# A lower bound from separate bonds, with squares for the couplings between them: one C–H σ bond and one C–O σ bond of dimethylformamide with its C4–O bond stretched to 1.55 Å

Dimethylformamide (C₃H₇NO, SMILES CN(C)C=O, with its heavy atoms numbered from the left), with its C4–O bond stretched from 1.21 to 1.55 Å. Bond lengths in Å: C4–H12 1.11. We keep 4 electrons in 4 atom-centred combinations of RHF/6-31G orbitals, and freeze the other 36. They are 1 = sp(C4→H12), 2 = s(H12), 3 = sp(C4→O), 4 = sp(O→C4). Only the Coulomb integrals (pp|qq) and the larger exchange integrals (pq|pq) are kept, and the mean field of the others is included in h.

H = Σ h_pq E_pq + ½ Σ (pq|rs) (E_pq E_rs − δ_qr E_ps), where E_pq = a†_p↑ a_q↑ + a†_p↓ a_q↓. It is defined by these rounded integrals, in millihartree, with h_pq = h_qp and (pq|rs) = (qp|rs) = (rs|pq). Any others are zero.
h11 = −2021, h22 = −1505, h33 = −2005, h44 = −1637, h12 = −415, h13 = −94, h14 = −27, h23 = −8, h24 = −55, h34 = −354
(11|11) = 829, (11|22) = 497, (11|33) = 614, (11|44) = 334, (22|22) = 810, (22|33) = 350, (22|44) = 234, (33|33) = 773, (33|44) = 471, (44|44) = 937
(13|13) = 52

Proved bounds are rounded outwards, the gaps between them come from the printed numbers, and a number after “at most” is rounded up. Means, estimates and other approximate numbers below are rounded one at a time, so a list of them can miss its exact total in the last digit, and one that shows as zero may just be small. The bounds and gains that are used to compare choices come from unrounded coefficients, so a proof with rounded ones can differ from them. Choices that are combined are tuned again together, so their gains do not simply add.

The aim is to bound the lowest energy E of 4 electrons from below, while solving nothing larger than two orbitals. Write E12 for E_pq with p = 1 and q = 2, n1 = E11, T12 = E12 + E21, d1 = n1 (n1 − 1)/2 for double occupation, and |X|² = X†X.

An exchange integral K = (pq|pq) contributes −½ K n_p n_q − 2K S_p·S_q + K P_pq to H, where S_p is the spin in orbital p and P_pq = (E_pq² + E_qp²)/2 moves a pair. Between fragments, count its first term as part of the Coulomb repulsion.

## Choosing the fragments

Keep together pairs of orbitals that form bonds in the Hartree–Fock state, and give each fragment the number of electrons that it has there, rounded:
A: orbitals 1 and 2, joined by h12 = −415, with two electrons
B: orbitals 3 and 4, joined by h34 = −354, with two electrons
Solving each bond in the mean field of the rest gives occupations near m = (1.1, 0.9, 1, 1). The potential that these put on each orbital from the other fragments is (922, 584, 961.8, 578). Measure each fragment's excess of electrons Q, and each bond's dipole D, from them:
QA = n1 + n2 − 2, QB = n3 + n4 − 2
DA = (n1 − n2)/2 − 0.1, DB = (n3 − n4)/2

Then, with the mean field's double counting as the constant,
H = −1539.8 + HA + HB + W − 94 T13 − 27 T14 − 8 T23 − 55 T24 − 104 S1·S3 + 52 P13
HA = −1099 n1 − 921 n2 + 829 d1 + 810 d2 + 497 n1 n2 − 415 T12
HB = −1043.2 n3 − 1059 n4 + 773 d3 + 937 d4 + 471 n3 n4 − 354 T34
W = 376.5 QA QB + 185 QA DB + 169 QB DA + 138 DA DB

## A trial state

Each bond's lowest singlet comes from a 3 × 3 matrix. With the electrons created in the order of their orbitals, up before down, the fragments' states are close to
φA = 49|20⟩ + 50|↑↓⟩ − 50|↓↑⟩ + 35|02⟩, with ⟨HA⟩ ≈ −2218.7 and ⟨DA²⟩ ≈ 0.40
φB = 41|20⟩ + 50|↑↓⟩ − 50|↓↑⟩ + 36|02⟩, with ⟨HB⟩ ≈ −2174.5 and ⟨DB²⟩ ≈ 0.37
From the unrounded means, their product Φ has an energy of about −5932.7. Mixing in a little of what the couplings do to it, in amounts that are tuned numerically with the whole of H, gives
ψ = (1 − 0.07 DA DB + 0.05 E13 + 0.02 E14 + 0.02 E24 + 0.04 E31 + 0.02 E32 + 0.02 E42) Φ
and summing exactly over its determinants shows that E ≤ −5935.9.

## A first bound

Each T lies between −2 and 2, so the hops between fragments contribute at least −368. Each P_pq − 2 S_p·S_q is at least −1, as its two parts act on different occupations, so the exchange contributes at least −52. W has only cross terms, and since 2xy ≥ −x² − y², it becomes a sum of squares once enough of each Q² and D² is added. What is added is subtracted from that fragment's Hamiltonian. The amounts are tuned numerically. A Q² costs nothing so long as the fragment still prefers its own number of electrons, but a D² costs its mean value, so the tuning keeps those small.

Completing squares exactly, with the last Q eliminated, confirms that
W + 497 QA² + 461 QB² + 93 DA² + 100 DB² ≥ 0.
Subtract from each fragment's Hamiltonian all the terms that were added for it to complete squares, and also μQ, with μ = −127, which changes nothing as the Q add up to zero. Its lowest levels with each number of electrons, rounded down, are then these.

| fragment | 0 | 1 | 2 | 3 | 4 |
| --- | --- | --- | --- | --- | --- |
| A | −2243.0 | −2080.8 | −2257.3 | −2031.6 | −2148.0 |
| B | −2098.0 | −2018.2 | −2213.4 | −2077.0 | −2200.4 |

Adding the lowest of each gives E ≥ −1539.8 − 368 − 52 − 2257.3 − 2213.4 = −6430.5.

The lower bound is at most 494.6 below the upper bound. Evaluating each nonnegative part in ψ shows where that slack lies.

| part | slack |
| --- | --- |
| the bound on the hops | 364.5 |
| the bound on the exchange | 52.1 |
| the quadratic form | 73.2 |
| fragment A, above its lowest level | 2.3 |
| fragment B, above its lowest level | 2.6 |
| rounding of the total and of the rows above | −0.1 |

## What to improve

The couplings lower the energy from Φ to ψ by only about 3.2, as they act at second order, while this bound pays for them at first order. The cure is to use squares whose large part gives zero on Φ.

For the hops, it may help to use each bond's bonding and antibonding orbitals, which are nearly full and nearly empty unless the bond is stretched. Name them after the bond, with a star for antibonding. Before normalizing, simple ones are
A = (1, 1) and A* = (1, −1) on orbitals 1 and 2, with ⟨nA*⟩ ≈ 0.03 in φA
B = (1, 1) and B* = (1, −1) on orbitals 3 and 4, with ⟨nB*⟩ ≈ 0.03 in φB
Between the normalized orbitals, the hops are
−92 T(A, B) − 10 T(A, B*) − 29 T(A*, B) − 57 T(A*, B*)

With the best coefficients, better squares would gain this much (computed, not proved).

| better squares for | gain |
| --- | --- |
| the hops as they stand | 194.6 |
| the hops in terms of bonding and antibonding orbitals | 344.3 |
| the exchange | 42.4 |
| the dipoles | 70.6 |

Combined with the exchange and the dipoles, the two ways of treating the hops would gain about 342.1 and 463.1 in all, when tuned together. Treat the hops in terms of bonding and antibonding orbitals, the exchange and the dipoles.

Besides rounding, two things can make a proof fall short: its tuning leaves safety margins, and it doesn't split a coupling between two fragments if either unrounded part would be under a fifth of it.

## Squares for the hops that Pauli's principle blocks

A hop τ T between two nearly full orbitals p and q can hardly act. Summing over spin, |α a_p† − τ a_q†|²/α = τ T_pq + α (2 − n_p) + (τ²/α)(2 − n_q), in which both new terms nearly vanish on Φ. Between two nearly empty orbitals, use |α a_p + τ a_q|²/α in the same way. With α tuned, and rounding up,
−92 T(A, B) + 97.5(2 − nA) + 86.9(2 − nB) ≥ 0
−57 T(A*, B*) + 60.2 nA* + 54 nB* ≥ 0

## Squares for the charge transfer

Let [Q > 0] and [Q < 0] project on too many and too few electrons in the fragment of orbital p. Removing an electron from p either starts from Q > 0 or ends at Q < 0, so, summing over spin,
|α a_p [Q > 0] + τ a_q|²/α + |α′ a_p† [Q < 0] − τ a_q†|²/α′ = τ T_pq + α n_p [Q > 0] + (τ²/α) n_q + α′ (2 − n_p) [Q < 0] + (τ²/α′)(2 − n_q).
The terms with α and α′ act only on ionized fragments, whose levels have room to come down. A hop's coefficient can be split into a part τ for each of its ends, to use the room in both fragments. With tuned values, and rounding up,
−10 T(A, B*) + 139 nB* [QB > 0] + 0.8 nA + 20(2 − nB*) [QB < 0] + 5(2 − nA) ≥ 0
−10.5 T(A*, B) + 144 nA* [QA > 0] + 0.8 nB + 27(2 − nA*) [QA < 0] + 4.1(2 − nB) ≥ 0
−18.5 T(A*, B) + 38 nB [QB > 0] + 9.1 nA* + 259(2 − nB) [QB < 0] + 1.4(2 − nA*) ≥ 0

## Squares for the exchange

The spin S_p of one orbital in a bond turns the bond's singlet into its triplet. So does the anti-Hermitian spin current S_pq − S_qp, where S_pq = ½ a_p† σ a_q with σ the Pauli matrices. A combination Y of the two annihilates the singlet if, apart from its sign, the current's coefficient is the covalent amplitude divided by the sum of the ionic ones. Rounding that gives
Y1 = S1 − 0.6(S12 − S21)
Y3 = S3 − 0.65(S34 − S43)

For a spin S_r in another fragment, summing over components, |α Y_p + ½ τ S_r|²/α = τ S_p·S_r + α |Y_p|² + (τ²/4α) S_r², and α can grow until an excited level of p's fragment comes down to its ground state. With tuned values, and rounding up,
−81 S1·S3 + 315|Y1|² + 5.3 S3² ≥ 0
−23 S1·S3 + 81|Y3|² + 1.7 S1² ≥ 0

Removing a pair from orbital p, with b_p = a_p↓ a_p↑, either starts from Q > 0 in its fragment or ends at Q < −1. With brackets for the projectors on these, and e_p = 1 − n_p + d_p for an empty orbital, the squares |α b_p [Q > 0] + τ b_q|²/α + |α′ b_p† [Q < −1] + τ b_q†|²/α′ give, after rounding up,
35 P13 + 191 d1 [QA > 0] + 6.5 d3 + 342 e1 [QA < −1] + 3.6 e3 ≥ 0
17 P13 + 106 d3 [QB > 0] + 2.8 d1 + 277 e3 [QB < −1] + 1.1 e1 ≥ 0

## Squares for the dispersion

Give half of each product of two dipoles to each of its bonds. The terms of W with a dipole are then Σ D V, where the fields are
VA = 169 QB + 69 DB
VB = 185 QA + 69 DA
D doesn't vanish on a bond's state φ, but the anti-Hermitian current E_pq − E_qp excites φ in nearly the same way. So R = D + y (E_pq − E_qp) nearly annihilates it, when y minimizes the length of Rφ:
RA = DA − 0.41(E12 − E21), with ⟨|RA|²⟩ ≈ 0.002 in φA
RB = DB − 0.38(E34 − E43), with ⟨|RB|²⟩ ≈ 0.003 in φB
The current drops out of the cross term of the square w |R + V/2w|² = w |R|² + D V + V²/4w, because it commutes with V. That replaces D V by −V²/4w, a polarization energy, and subtracts w |R|² from the bond's Hamiltonian. So w can grow until that brings one of the bond's other levels down to φ. Tuning all the coefficients together gives w = 233 for A and w = 240 for B. What is left of W is its terms with two Q, which we call W′.

## The improved bound

Completing squares exactly, with the last Q eliminated, confirms that
W′ − VA²/932 − VB²/960 + 335 QA² + 220 QB² + 9 DA² + 9 DB² ≥ 0.
Subtract from each fragment's Hamiltonian all the terms that were added for it to complete squares, and also μQ, with μ = −136, which changes nothing as the Q add up to zero. Its lowest levels with each number of electrons, rounded down, are then these.

| fragment | 0 | 1 | 2 | 3 | 4 |
| --- | --- | --- | --- | --- | --- |
| A | −2219.4 | −2230.6 | −2235.9 | −2230.9 | −2105.5 |
| B | −2172.6 | −2185.3 | −2192.4 | −2185.3 | −1794.5 |

Adding the lowest of each gives E ≥ −1539.8 − 2235.9 − 2192.4 = −5968.1.

The lower bound is at most 32.2 below the upper bound. Evaluating each nonnegative part in ψ shows where that slack lies.

| part | slack |
| --- | --- |
| the squares for T(A, B) | 6.2 |
| the squares for T(A, B*) | 1.1 |
| the squares for T(A*, B) | 2.7 |
| the squares for T(A*, B*) | 3.1 |
| the squares for S1·S3 | 3.3 |
| the squares for P13 | 3.1 |
| the square with RA | 1.3 |
| the square with RB | 1.5 |
| the quadratic form | 3.3 |
| fragment A, above its lowest level | 3.2 |
| fragment B, above its lowest level | 3.3 |
| rounding of the total and of the rows above | 0.1 |

## Result

So −5968.1 ≤ E ≤ −5935.9 is proved for this Hamiltonian. The window is 32.2 millihartree wide. Diagonalizing in floating point gives E ≈ −5936.7, which isn't part of the proof.

# The same method for two C–H σ bonds and one lone pair of the molecule CH₅NO₃ (SMILES NOOCO)

The molecule CH₅NO₃ (SMILES NOOCO, with its heavy atoms numbered from the left). Bond lengths in Å: C–H8 1.10; C–H9 1.09. We keep 6 electrons in 5 atom-centred combinations of RHF/6-31G* orbitals, and freeze the other 36. They are 1 = sp(C→H9), 2 = s(H9), 3 = sp(C→H8), 4 = s(H8), 5 = p(O5). Only the Coulomb integrals (pp|qq) and the larger exchange integrals (pq|pq) are kept, and the mean field of the others is included in h.

H = Σ h_pq E_pq + ½ Σ (pq|rs) (E_pq E_rs − δ_qr E_ps), where E_pq = a†_p↑ a_q↑ + a†_p↓ a_q↓. It is defined by these rounded integrals, in units of 10 millihartree, with h_pq = h_qp and (pq|rs) = (qp|rs) = (rs|pq). Any others are zero.
h11 = −270, h22 = −202, h33 = −271, h44 = −203, h55 = −244, h12 = −41, h13 = −6, h14 = −5, h15 = −2, h23 = −5, h24 = −7, h34 = −40, h35 = 9, h45 = −2
(11|11) = 82, (11|22) = 50, (11|33) = 65, (11|44) = 37, (11|55) = 33, (22|22) = 81, (22|33) = 37, (22|44) = 26, (22|55) = 25, (33|33) = 82, (33|44) = 50, (33|55) = 33, (44|44) = 80, (44|55) = 25, (55|55) = 76
(13|13) = 6

The aim is to bound the lowest energy E of 6 electrons from below, while solving nothing larger than two orbitals.

## Choosing the fragments

Keep together pairs of orbitals that form bonds in the Hartree–Fock state, and give each fragment the number of electrons that it has there, rounded:
A: orbitals 1 and 2, joined by h12 = −41, with two electrons
B: orbitals 3 and 4, joined by h34 = −40, with two electrons
C: orbital 5, with two electrons
Solving each bond in the mean field of the rest gives occupations near m = (1.1, 0.9, 1.1, 0.9, 2). The potential that these put on each orbital from the other fragments is (167.5, 114.1, 167.5, 114.1, 117.6). Measure each fragment's excess of electrons Q, and each bond's dipole D, from them:
QA = n1 + n2 − 2, QB = n3 + n4 − 2, QC = n5 − 2
DA = (n1 − n2)/2 − 0.1, DB = (n3 − n4)/2 − 0.1

Then, with the mean field's double counting as the constant,
H = −404.54 + HA + HB + HC + W − 6 T13 − 5 T14 − 2 T15 − 5 T23 − 7 T24 + 9 T35 − 2 T45 − 12 S1·S3 + 6 P13
HA = −102.5 n1 − 87.9 n2 + 82 d1 + 81 d2 + 50 n1 n2 − 41 T12
HB = −103.5 n3 − 88.9 n4 + 82 d3 + 80 d4 + 50 n3 n4 − 40 T34
HC = −126.4 n5 + 76 d5
W = 40.5 QA QB + 29 QA QC + 18 QA DB + 29 QB QC + 18 QB DA + 8 QC DA + 8 QC DB + 14 DA DB

## A trial state

Each bond's lowest singlet comes from a 3 × 3 matrix. With the electrons created in the order of their orbitals, up before down, the fragments' states are close to
φA = 48|20⟩ + 50|↑↓⟩ − 50|↓↑⟩ + 36|02⟩, with ⟨HA⟩ ≈ −208.96 and ⟨DA²⟩ ≈ 0.41
φB = 47|20⟩ + 50|↑↓⟩ − 50|↓↑⟩ + 36|02⟩, with ⟨HB⟩ ≈ −209.16 and ⟨DB²⟩ ≈ 0.40
φC = |2⟩, with ⟨HC⟩ ≈ −176.80
From the unrounded means, their product Φ has an energy of about −999.45. Mixing in a little of what the couplings do to it, in amounts that are tuned numerically with the whole of H, gives
ψ = (1 − 0.07 DA DB + 0.02 E15 + 0.02 E23 + 0.02 E24 − 0.09 E35 + 0.02 E41 + 0.02 E42 + 0.04 E45) Φ
and summing exactly over its determinants shows that E ≤ −1000.97.

## A first bound

Each T lies between −2 and 2, so the hops between fragments contribute at least −72. Each P_pq − 2 S_p·S_q is at least −1, as its two parts act on different occupations, so the exchange contributes at least −6.

Completing squares exactly, with the last Q eliminated, confirms that
W + 50.1 QA² + 50 QB² + 0.1 QC² + 9.8 DA² + 9.8 DB² ≥ 0.
Subtract from each fragment's Hamiltonian all the terms that were added for it to complete squares, and also μQ, with μ = −6, which changes nothing as the Q add up to zero. Its lowest levels with each number of electrons, rounded down, are then these.

| fragment | 0 | 1 | 2 | 3 | 4 |
| --- | --- | --- | --- | --- | --- |
| A | −212.50 | −195.34 | −213.05 | −192.16 | −206.30 |
| B | −212.10 | −195.25 | −213.25 | −194.51 | −210.90 |
| C | −12.40 | −132.50 | −176.80 | none | none |

Adding the lowest of each gives E ≥ −404.54 − 72 − 6 − 213.05 − 213.25 − 176.8 = −1085.64.

The lower bound is at most 84.67 below the upper bound.

| part | slack |
| --- | --- |
| the bound on the hops | 69.14 |
| the bound on the exchange | 6.01 |
| the quadratic form | 8.01 |
| fragment A, above its lowest level | 0.23 |
| fragment B, above its lowest level | 0.56 |
| fragment C, above its lowest level | 0.71 |
| rounding of the total and of the rows above | 0.01 |

## What to improve

The couplings lower the energy from Φ to ψ by only about 1.52, as they act at second order, while this bound pays for them at first order.

For the hops, it may help to use each bond's bonding and antibonding orbitals, which are nearly full and nearly empty unless the bond is stretched. Before normalizing, simple ones are
A = (1, 1) and A* = (1, −1) on orbitals 1 and 2, with ⟨nA*⟩ ≈ 0.02 in φA
B = (1, 1) and B* = (1, −1) on orbitals 3 and 4, with ⟨nB*⟩ ≈ 0.02 in φB
Between the normalized orbitals, the hops are
−11.5 T(A, B) + 0.5 T(A, B*) + 0.5 T(A*, B) − 1.5 T(A*, B*) − (2/√2) T(A, 5) − (2/√2) T(A*, 5) + (7/√2) T(B, 5) + (11/√2) T(B*, 5)

With the best coefficients, better squares would gain this much (computed, not proved).

| better squares for | gain |
| --- | --- |
| the hops as they stand | 43.77 |
| the hops in terms of bonding and antibonding orbitals | 67.78 |
| the exchange | 4.78 |
| the dipoles | 7.70 |

Combined with the exchange and the dipoles, the two ways of treating the hops would gain about 60.39 and 81.19 in all, when tuned together. Treat the hops in terms of bonding and antibonding orbitals, the exchange and the dipoles.

## Squares for the hops that Pauli's principle blocks

With α tuned, and rounding up,
−11.5 T(A, B) + 11.03(2 − nA) + 12(2 − nB) ≥ 0
−1.5 T(A*, B*) + 1.5 nA* + 1.5 nB* ≥ 0
−(2/√2) T(A, 5) + 1.12(2 − nA) + 1.8(2 − n5) ≥ 0
(7/√2) T(B, 5) + 3.88(2 − nB) + 6.32(2 − n5) ≥ 0

## Squares for the charge transfer

With tuned values, and rounding up,
0.5 T(A, B*) + 0.77 nA [QA > 0] + 0.33 nB* + 9.4(2 − nA) [QA < 0] + 0.03(2 − nB*) ≥ 0
0.5 T(A*, B) + 0.61 nB [QB > 0] + 0.41 nA* + 10(2 − nB) [QB < 0] + 0.03(2 − nA*) ≥ 0
−(2/√2) T(A*, 5) + 13 nA* [QA > 0] + 0.16 n5 + 3.3(2 − nA*) [QA < 0] + 0.61(2 − n5) ≥ 0
(4/√2) T(B*, 5) + 24 nB* [QB > 0] + 0.34 n5 + 6.3(2 − nB*) [QB < 0] + 1.27(2 − n5) ≥ 0
(7/√2) T(B*, 5) + 36(2 − n5) [QC < 0] + 0.69(2 − nB*) ≥ 0

## Squares for the exchange

The spin S_p of one orbital in a bond turns the bond's singlet into its triplet. So does the anti-Hermitian spin current S_pq − S_qp, where S_pq = ½ a_p† σ a_q with σ the Pauli matrices. A combination Y of the two annihilates the singlet if, apart from its sign, the current's coefficient is the covalent amplitude divided by the sum of the ionic ones. Rounding that gives
Y1 = S1 − 0.6(S12 − S21)
Y3 = S3 − 0.6(S34 − S43)

With tuned values, and rounding up,
−8 S1·S3 + 30|Y1|² + 0.54 S3² ≥ 0
−4 S1·S3 + 15|Y3|² + 0.27 S1² ≥ 0

Removing a pair from orbital p, with b_p = a_p↓ a_p↑, either starts from Q > 0 in its fragment or ends at Q < −1. With brackets for the projectors on these, and e_p = 1 − n_p + d_p for an empty orbital, the squares |α b_p [Q > 0] + τ b_q|²/α + |α′ b_p† [Q < −1] + τ b_q†|²/α′ give
5 P13 + 20 d1 [QA > 0] + 1.25 d3 + 49 e1 [QA < −1] + 0.52 e3 ≥ 0
P13 + 4.2 d3 [QB > 0] + 0.24 d1 + 33 e3 [QB < −1] + 0.04 e1 ≥ 0

## Squares for the dispersion

The terms of W with a dipole are then Σ D V, where the fields are
VA = 18 QB + 8 QC + 7 DB
VB = 18 QA + 8 QC + 7 DA
D doesn't vanish on a bond's state φ, but the anti-Hermitian current E_pq − E_qp excites φ in nearly the same way. So R = D + y (E_pq − E_qp) nearly annihilates it, when y minimizes the length of Rφ:
RA = DA − 0.41(E12 − E21), with ⟨|RA|²⟩ ≈ 0.001 in φA
RB = DB − 0.41(E34 − E43), with ⟨|RB|²⟩ ≈ 0.000 in φB
Tuning all the coefficients together gives w = 29.1 for A and w = 28.4 for B.

## The improved bound

Completing squares exactly, with the last Q eliminated, confirms that
W′ − VA²/116.4 − VB²/113.6 + 27.9 QA² + 27.9 QB² + 5 QC² + 0.7 DA² + 0.7 DB² ≥ 0.
Subtract from each fragment's Hamiltonian all the terms that were added for it to complete squares, and also μQ, with μ = 1, which changes nothing as the Q add up to zero. Its lowest levels with each number of electrons, rounded down, are then these.

| fragment | 0 | 1 | 2 | 3 | 4 |
| --- | --- | --- | --- | --- | --- |
| A | −208.70 | −209.08 | −210.03 | −208.38 | −183.30 |
| B | −209.22 | −210.88 | −212.18 | −210.85 | −195.03 |
| C | −110.00 | −176.90 | −177.80 | none | none |

Adding the lowest of each gives E ≥ −404.54 − 210.03 − 212.18 − 177.8 = −1004.55.

The lower bound is at most 3.58 below the upper bound.

| part | slack |
| --- | --- |
| the squares for T(A, B) | 0.46 |
| the squares for T(A, B*) | 0.04 |
| the squares for T(A*, B) | 0.06 |
| the squares for T(A*, B*) | 0.12 |
| the squares for T(A, 5) | 0.07 |
| the squares for T(A*, 5) | 0.28 |
| the squares for T(B, 5) | 0.29 |
| the squares for T(B*, 5) | 0.32 |
| the squares for S1·S3 | 0.41 |
| the squares for P13 | 0.54 |
| the square with RA | 0.10 |
| the square with RB | 0.09 |
| the quadratic form | 0.28 |
| fragment A, above its lowest level | 0.23 |
| fragment B, above its lowest level | 0.29 |
| fragment C, above its lowest level | 0.01 |
| rounding of the total and of the rows above | −0.01 |

## Result

So −1004.55 ≤ E ≤ −1000.97 is proved for this Hamiltonian. The window is 3.58 wide (about 36 millihartree). Diagonalizing in floating point gives E ≈ −1001.13, which isn't part of the proof.